A trapped particle with a non-parabolic dispersion

(a) A particle in three dimensions has the energy K + 9r², with ħ = 1 and K = 18p⁴, where p is the size of its momentum. Enclose its lowest level, written 9E₀.
(b) Enclose its lowest level with angular momentum ℓ = 1, written 9E₀. The rest is as in (a).

Bounds are rounded outwards (lower ones down, upper ones up). Gaps and percentages come from the rounded numbers as printed.

(a) In momentum space the trap acts as the kinetic energy and K as the potential. Renaming p as r and dividing by 9 gives H = −∇² + V. Here V = 2r⁴. The ground state has no node, so work among radial states. Here ∇²ψ = ψ″ + 2ψ′/r, with weight r².

For real W(r), integrating ‖ψ′ + Wψ‖² by parts gives H = A†A + U, with A = d/dr + W and U = V + div W − W², where div W = W′ + 2W/r (it is enough to treat ψ that vanish near r = 0). As A†A ≥ 0, E₀ ≥ inf U, and a number lies under U if the difference can be written with no negative term.

With W = ar, U = 2r⁴ − a²r² + 3a, and inf U is largest near a = 1.82. For W = 2r,
  div W = 6 and W² = 4r²
  U = 2r⁴ − 4r² + 6
  U − 4 = 2r⁴ − 4r² + 2 = 2(r² − 1)² ≥ 0
so E₀ ≥ 4.

With W = br² + ar, U = (2 − b²)r⁴ − 2abr³ − a²r² + 4br + 3a, and inf U is largest near a = 1.50 and b = 0.500. For W = r²/2 + 3r/2,
  div W = 2r + 9/2 and W² = r⁴/4 + 3r³/2 + 9r²/4
  U = 7r⁴/4 − 3r³/2 − 9r²/4 + 2r + 9/2
  U − 9/2 = 7r⁴/4 − 3r³/2 − 9r²/4 + 2r = r(r − 1)²(7r/4 + 2) ≥ 0
so E₀ ≥ 9/2 = 4.5.

Upper bound. The mean energy of any trial state is at least E₀. The state ψ = e^(−ar²/2) has ⟨rⁿ⁺²⟩/⟨rⁿ⟩ = (n + 3)/(2a), and kinetic energy 3a/2. So ⟨H⟩ = 3a/2 + 15/(2a²), which has a minimum near a = 2.15, and a = 2 gives E₀ ≤ 3 + 15/8 = 39/8 = 4.875.

A more flexible state does better. Take ψ = (1 + 3r²/4)φ with φ = e^(−3r²/2), so that ψ′/φ = −9r³/4 − 3r/2. Averaging over the normalized φ², ⟨rⁿ⁺²⟩/⟨rⁿ⟩ = (n + 3)/6, so ⟨r²⟩ = 1/2, ⟨r⁴⟩ = 5/12, ⟨r⁶⟩ = 35/72 and ⟨r⁸⟩ = 35/48. Then
  norm = ⟨9r⁴/16 + 3r²/2 + 1⟩ = 15/64 + 3/4 + 1 = 127/64
  kinetic = ⟨81r⁶/16 + 27r⁴/4 + 9r²/4⟩ = 315/128 + 45/16 + 9/8 = 819/128
  potential = ⟨9r⁸/8 + 3r⁶ + 2r⁴⟩ = 105/128 + 35/24 + 5/6 = 1195/384
and E₀ ≤ (819/128 + 1195/384)/(127/64) = 1826/381 < 4.793.

So 4.500 ≤ E₀ ≤ 4.793, a gap of 6.1% of the zero-point energy. Numerically (uncertified) E₀ ≈ 4.7873. On the same scale the lower bounds 4.000 and 4.500 miss it by 16% and 6.0%, and the upper bounds 4.875 and 4.793 by 1.8% and 0.12%.

(b) Here V = 2r⁴. Writing ψ = rYf(r), with Y a spherical harmonic, makes f a radial function in 5 dimensions, with ∇²f = f″ + 4f′/r and weight r⁴.

For real W(r), integrating ‖f′ + Wf‖² by parts gives H = A†A + U, with A = d/dr + W and U = V + div W − W², where div W = W′ + 4W/r (it is enough to treat f that vanish near r = 0).

With W = ar, U = 2r⁴ − a²r² + 5a, and inf U is largest near a = 2.15. For W = 2r,
  div W = 10 and W² = 4r²
  U = 2r⁴ − 4r² + 10
  U − 8 = 2r⁴ − 4r² + 2 = 2(r² − 1)² ≥ 0
so E₀ ≥ 8.

With W = br² + a, U = (2 − b²)r⁴ − 2abr² + 6br − a² + 4a/r, and inf U is largest near a = 0.868 and b = 1.39. For W = 11r²/8 + 7/8,
  div W = 33r/4 + 7/(2r) and W² = 121r⁴/64 + 77r²/32 + 49/64
  U = 7r⁴/64 − 77r²/32 + 33r/4 − 49/64 + 7/(2r)
  r(U − 173/20) = 7r⁵/64 − 77r³/32 + 33r²/4 − 3013r/320 + 7/2 = (r − 1)²[(r − 2)²(7r/64 + 21/32) + 7r/64 + 37/320] + (363/320)(r − 9/11)² ≥ 0
so E₀ ≥ 173/20 = 8.65.

Upper bound. The state f = e^(−ar²/2) has ⟨rⁿ⁺²⟩/⟨rⁿ⟩ = (n + 5)/(2a), and kinetic energy 5a/2. So ⟨H⟩ = 5a/2 + 35/(2a²), which has a minimum near a = 2.41, and a = 5/2 gives E₀ ≤ 25/4 + 14/5 = 181/20 = 9.05.

A more flexible state does better. Take f = (1 + 11r²/10)φ with φ = e^(−33r²/20), so that f′/φ = −363r³/100 − 11r/10. Averaging over the normalized φ², ⟨rⁿ⁺²⟩/⟨rⁿ⟩ = 5(n + 5)/33, so ⟨r²⟩ = 25/33, ⟨r⁴⟩ = 875/1089, ⟨r⁶⟩ = 4375/3993 and ⟨r⁸⟩ = 21875/11979. Then
  norm = ⟨121r⁴/100 + 11r²/5 + 1⟩ = 35/36 + 5/3 + 1 = 131/36
  kinetic = ⟨131769r⁶/10000 + 3993r⁴/500 + 121r²/100⟩ = 231/16 + 77/12 + 11/12 = 1045/48
  potential = ⟨121r⁸/50 + 22r⁶/5 + 2r⁴⟩ = 875/198 + 1750/363 + 1750/1089 = 2625/242
and E₀ ≤ (1045/48 + 2625/242)/(131/36) < 8.964.

So 8.650 ≤ E₀ ≤ 8.964, a gap of 3.5% of the height above the bottom of the well. Numerically (uncertified) E₀ ≈ 8.9561. On the same scale the lower bounds 8.000 and 8.650 miss it by 11% and 3.4%, and the upper bounds 9.050 and 8.964 by 1.0% and 0.088%.